Ground-state bootstrap of a soft mode with three components

On the whole of ℝ³, with ħ = 1, H = ½(p_x² + p_y² + p_z²) + V and
  V = −(x² + y² + z²) + (x² + y² + z²)² + (x²y² + x²z² + y²z²) − 0.5xy + 0.25xyz.
Bound the ground energy E₀ on both sides.

Bounds, including derived ones, are rounded outwards (lower ones down, upper ones up). Widths, growth factors and percentages come from the printed numbers, and keep two significant digits.

Expanded, V = x⁴ + 3x²y² + 3x²z² + y⁴ + 3y²z² + z⁴ + 0.25xyz − x² − 0.5xy − y² − z². The ground state is invariant under (x, y) → (−x, −y) and (x, y) → (y, x). The partial derivatives of V are
  V_x = 4x³ + 6xy² + 6xz² + 0.25yz − 2x − 0.5y
  V_y = 6x²y + 4y³ + 6yz² + 0.25xz − 0.5x − 2y
  V_z = 6x²z + 6y²z + 4z³ + 0.25xy − 2z
Stationarity, ⟨[H, O]⟩ = 0, gives
  O = xp_x: ⟨p_x²⟩ = 4⟨x⁴⟩ + 6⟨x²y²⟩ + 6⟨x²z²⟩ + 0.25⟨xyz⟩ − 2⟨x²⟩ − 0.5⟨xy⟩
  O = zp_z: ⟨p_z²⟩ = 6⟨x²z²⟩ + 6⟨y²z²⟩ + 4⟨z⁴⟩ + 0.25⟨xyz⟩ − 2⟨z²⟩
  O = p_z: 6⟨x²z⟩ + 6⟨y²z⟩ + 4⟨z³⟩ + 0.25⟨xy⟩ − 2⟨z⟩ = 0
So E₀ = ⟨ε⟩, with ε = 3x⁴ + 9x²y² + 9x²z² + 3y⁴ + 9y²z² + 3z⁴ + 0.625xyz − 2x² − xy − 2y² − 2z².

Every state has ⟨O†O⟩ ≥ 0, and the ground state also has ⟨O†[H, O]⟩ ≥ 0, as O cannot lower its energy. For O = ∂_x + W, with a polynomial W, these are ⟨P⟩ ≥ 0 and ⟨N⟩ ≥ 0, where
  P = xV_x + W² − W_x, N = ½V_xx − 2WV_x + 0.5|∇W|², and likewise in the other variables.

From below:
  O = ∂_x + 1.5x − 0.1y: P₁ = 4x⁴ + 6x²y² + 6x²z² + 0.25xyz + 0.25x² − 0.8xy + 0.01y² − 1.5
  O = ∂_y − 0.1x + 1.5y: P₂ = 6x²y² + 4y⁴ + 6y²z² + 0.25xyz + 0.01x² − 0.8xy + 0.25y² − 1.5
  O = ∂_z + 1.5z + 0.1xy: P₃ = 0.01x²y² + 6x²z² + 6y²z² + 4z⁴ + 0.55xyz + 0.25z² − 1.5
  ε − 0.5P₁ − 0.5P₂ − 0.5P₃ = x⁴ + 2.995x²y² + 3x²z² + y⁴ + 3y²z² + z⁴ + 0.1xyz − 2.13x² − 0.2xy − 2.13y² − 2.125z² + 2.25
This equals 1.08 + Σ vᵀGv, where the positive pivots of G's Gaussian elimination show that it is a sum of squares:
  v = (z², y², xy, x², z, 1), G = [1, 0.99, 0.093, 0.99, 0, −1.07; 0.99, 1, 0, 0.993, 0, −1.065; 0.093, 0, 1.009, 0, 0.05, −0.1; 0.99, 0.993, 0, 1, 0, −1.065; 0, 0, 0.05, 0, 0.015, 0; −1.07, −1.065, −0.1, −1.065, 0, 1.17], pivots ≈ 1.0, 0.020, 0.57, 0.0097, 0.0098, 0.020
  v = (yz, xz), G = [1.02, −0.093; −0.093, 1.02], pivots ≈ 1.0, 1.0
Hence E₀ ≥ 1.08.

From above:
  O = ∂_x + 2.9x − 0.1y: N₄ = −23.2x⁴ + 0.8x³y − 34.8x²y² − 34.8x²z² + 1.2xy³ + 1.2xyz² − 1.45xyz + 0.05y²z + 17.6x² + 2.5xy + 2.9y² + 3z² + 3.21
  O = ∂_y − 0.1x + 2.9y: N₅ = 1.2x³y − 34.8x²y² + 0.8xy³ + 1.2xyz² − 23.2y⁴ − 34.8y²z² + 0.05x²z − 1.45xyz + 2.9x² + 2.5xy + 17.6y² + 3z² + 3.21
  O = ∂_z + 2.9z: N₆ = −34.8x²z² − 34.8y²z² − 23.2z⁴ − 1.45xyz + 3x² + 3y² + 17.6z² + 3.205
  −ε − 0.16N₄ − 0.16N₅ − 0.16N₆ = 0.712x⁴ − 0.32x³y + 2.136x²y² + 2.136x²z² − 0.32xy³ − 0.384xyz² + 0.712y⁴ + 2.136y²z² + 0.712z⁴ − 0.008x²z + 0.071xyz − 0.008y²z − 1.76x² + 0.2xy − 1.76y² − 1.776z² − 1.54
This equals −2.68 + Σ vᵀGv:
  v = (z², y², xy, x², 1), G = [0.712, 0.703, −0.082, 0.703, −0.888; 0.703, 0.712, −0.16, 0.71, −0.88335; −0.082, −0.16, 0.716, −0.16, 0.1015; 0.703, 0.71, −0.16, 0.712, −0.88335; −0.888, −0.88335, 0.1015, −0.88335, 1.14], pivots ≈ 0.71, 0.018, 0.36, 0.0036, 0.027
  v = (yz, xz, y, x), G = [0.73, −0.11, −0.004, 0.018; −0.11, 0.73, 0.0175, −0.004; −0.004, 0.0175, 0.0067, −0.0015; 0.018, −0.004, −0.0015, 0.0067], pivots ≈ 0.73, 0.71, 0.0063, 0.0060
Hence E₀ ≤ 2.68.

Give weight 1 to x, y and z and weight 2 to each momentum. Both conditions, for all O up to a total weight, and stationarity, for products of two such O, form a semidefinite program in the moments. Its least and greatest ⟨H⟩ bound E₀, and its duals are checked exactly. The width between the bounds is relative to the zero-point energy, E₀ − min V ≈ 2.12.

constraints | free moments | lower | upper | width | seconds
⟨V⟩ with position moments only | 13 | −0.3145 | none | — | 0.02
weight 2, without ⟨O†[H, O]⟩ ≥ 0 | 12 | 1.11 | none | — | 0.03
weight 2 (13 operators) | 17 | 1.11 | 2.64 | 0.72 | 0.04
weight 3 (32 operators) | 45 | 1.8019 | 1.93 | 0.060 | 0.2
weight 4 (71 operators) | 85 | 1.810480 | 1.8130 | 0.0012 | 1
weight 5 (140 operators) | 165 | 1.81054661 | 1.8105509 | 2.0×10⁻⁶ | 9

Trial states give E₀ ≤ 1.850 (Hartree product) and E₀ ≤ 1.81054680 (24 oscillator states a variable). The bootstrap's upper bound passes the first at weight 4.

With constraints left out at weight 4, each bound's distance from the opposite end of the best interval, [1.81054661, 1.81054680], grows by the factor in brackets:

restriction | lower | upper
momenta appear in no product | 1.788 (×340) | 2.58 (×310)
no product of two momenta | 1.81008 (×7.0) | 1.8131 (×1.0)
no O above weight 2 mixes three variables | 1.810469 (×1.2) | 1.8157 (×2.1)
⟨O†O⟩ only to weight 3 | 1.8032 (×110) | 1.849 (×16)
no O of weight 4 acts on x or y | 1.8037 (×100) | 1.92 (×45)

The same constraints bound other means. The further columns are uncertified.

mean of | certified at weight 4 | a loose optimum at weight 2, without ⟨O†[H, O]⟩ ≥ 0 | Hartree product state
z | [−0.0015, −0.000009] | −0.0013 | 0 within 10⁻⁴
x² | [0.2627, 0.2640] | 0.35 | 0.26
z² | [0.2614, 0.2630] | 0.34 | 0.26
xy | [0.0138, 0.0152] | 0.033 | 0 within 10⁻⁴
y²z² | [0.06134, 0.06187] | 0 within 10⁻⁴ | 0.065
x⁴ | [0.1925, 0.1942] | 0.36 | 0.18
p_x² | [0.9812, 0.9826] | 0.73 | 0.99

The variance of x is at least 0.262, so the dipole sum rule makes its polarizability at least 4 × 0.262² ≥ 0.274. A Gaussian with variances 0.25, 0.25 and 0.25 gives E₀ ≤ 1.8750, above the best upper bound by 3.0% of the zero-point energy. The harmonic approximation min V + ½Σω, with min V ≈ −0.314 and ω ≈ 0.18, 1.00, 2.24, gives 1.396, which is provably too low.